The monomer–dimer gas on a three-dimensional net with coordination 3, 4, 5 and 6

The infinite net has sites A, B, C and D in each cell (r₁,r₂,r₃). The bonds are A–A(1,0,0), A–C(0,−1,0), A–D, A–D(0,0,−1), B–C, B–D, B–D(0,0,−1), C–C(1,0,0), D–D(1,0,0) and their translates, where a bare letter means cell 0. Dimers cover bonds, no two sharing a site, with activity z = 2. Bound the pressure p = lim (ln Z)/N per site.

Bounds are rounded outwards (lower ones down, upper ones up). Gaps and percentages come from the printed numbers.

By Heilmann–Lieb the matching polynomial's roots are real, with squares x ≤ 4(6 − 1) = 20. So p is the mean of g(x) = ½ ln(1 + 2x), whose derivatives alternate in sign. By Godsil, ⟨xᵏ⟩ counts closed walks of length 2k on the tree of self-avoiding paths.

From A, the paths of 1, 2, … steps number 5, 21, 78, 268, 972, and the closed walks of 2, 4, … steps 5, 5² + 2×4 + 3 + 2×5 = 46, 5³ + 2×5×21 + 2×4² + 3² + 2×5² + 78 = 504, then 6004 and 75164.
From B, the paths of 1, 2, … steps number 3, 13, 50, 182, 676, and the closed walks of 2, 4, … steps 3, 3² + 3 + 2×5 = 22, 3³ + 2×3×13 + 3² + 2×5² + 50 = 214, then 2380 and 28568.
From C, the paths of 1, 2, … steps number 4, 12, 46, 180, 668, and the closed walks of 2, 4, … steps 4, 4² + 4 + 2 + 2×3 = 28, 4³ + 2×4×12 + 4² + 2² + 2×3² + 46 = 244, then 2436 and 26744.
From D, the paths of 1, 2, … steps number 6, 22, 82, 298, 1050, and the closed walks of 2, 4, … steps 6, 6² + 2×4 + 2×2 + 2×5 = 58, 6³ + 2×6×22 + 2×4² + 2×2² + 2×5² + 82 = 652, then 7902 and 100172.
With four rings of 4 bonds per cell, the mean first departs from that on the tree of all non-reversing paths at k = 4: 9377/2 − 8×4/4 = 9361/2.

For k = 0, 1, …, the moments mₖ = ⟨xᵏ⟩ begin 1, 9/2, 77/2, 807/2, 9361/2, 57662, 1477589/2, 9727019. The means of (20 − x)xᵏ begin 31/2, 103/2, 733/2, 6779/2, 35948, 828891/2.

A Gauss, Radau or Lobatto rule replaces the spectrum by a few weighted nodes with the same moments up to order K, fixing none, one or both ends of x's range as nodes. The others are the roots of a polynomial that is orthogonal under the weight which vanishes at those ends. The rule integrates a Hermite interpolant of g, whose remainder has one sign, so rules with a node at 0 give lower bounds and the others upper bounds.
K = 1: Lobatto gives (31/40) g(0) + (9/40) g(20), so p ≥ 0.417.
   Gauss gives g(9/2), so p ≤ 1.152.
K = 2: Radau gives (73/154) g(0) + (81/154) g(77/9), so p ≥ 0.761.
   Radau gives (961/1034) g(103/31) + (73/1034) g(20) ≈ 0.9452 + 0.1311, so p ≤ 1.077.
K = 3: Lobatto gives 0.4132 g(0) + 0.5617 g(733/103) + 0.02513 g(20) ≈ 0 + 0.7649 + 0.0467, so p ≥ 0.811.
   Gauss, from the roots of 73x² − 921x + 1334, gives 0.6949 g(1.669) + 0.3051 g(10.95) ≈ 0.510 + 0.478, so p ≤ 0.988.
K = 4: Radau, from the roots of 667x² − 11055x + 34774, gives 0.3079 g(0) + 0.4980 g(4.220) + 0.1941 g(12.35) ≈ 0 + 0.559 + 0.315, so p ≥ 0.874.
   Radau, from the roots of 6057x² − 67325x + 80474, gives 0.6373 g(1.362) + 0.3534 g(9.753) + 0.009255 g(20) ≈ 0.419 + 0.534 + 0.017, so p ≤ 0.970.
K = 5: Lobatto, from the roots of 160948x² − 2436281x + 6744927, gives 0.2822 g(0) + 0.4815 g(3.647) + 0.2330 g(11.49) + 0.003344 g(20) ≈ 0 + 0.509 + 0.370 + 0.006, so p ≥ 0.885.
   Gauss, from the roots of 42824x³ − 873709x² + 4300901x − 2995742, gives 0.50438 g(0.83116) + 0.36076 g(6.3808) + 0.13486 g(13.190) ≈ 0.24694 + 0.47294 + 0.22318, so p ≤ 0.944.

Gaps are relative to the last row's midpoint, p ≈ 0.920, and some odd K are skipped.
K | p ≥ | p ≤ | gap/p
6 | 0.904 | 0.938 | 3.7%
7 | 0.907 | 0.929 | 2.4%
8 | 0.913 | 0.927 | 1.5%
10 | 0.9172 | 0.9225 | 0.58%
12 | 0.9186 | 0.9208 | 0.24%
13 | 0.9188 | 0.9203 | 0.16%
These rules and 13 exact moments took 4 s. The Mayer series begins 9/2 − 77/2 + 538 − 9361 ≈ −8857, with growing terms. At K = 8, knowing only x ≤ 40 gives p ≤ 0.928, and having no ceiling p ≤ 0.929, which multiply the gap by 1.1 and 1.1.

The covered share of the sites is ρ = ⟨zx/(1 + zx)⟩. Its derivatives in x alternate too, and the rules without the top node are Padé approximants. These are the first few.
ρ ≤ 9z/(2 + 9z) = 0.9000
ρ ≥ 81z/(18 + 154z) ≥ 0.4969
ρ ≤ (657z + 2668z²)/(146 + 1842z + 2668z²) ≤ 0.8266
ρ ≥ (6003z + 48136z²)/(1334 + 22110z + 69548z²) ≥ 0.6318
ρ ≤ (385416z + 4565933z² + 5991484z³)/(85648 + 1747418z + 8601802z² + 5991484z³) ≤ 0.7795
K = 13 gives 0.7235 ≤ ρ ≤ 0.7307. The Bethe approximation, which ignores rings, gives p ≈ 0.9186, and that lies 0.022% of p below the lower bound.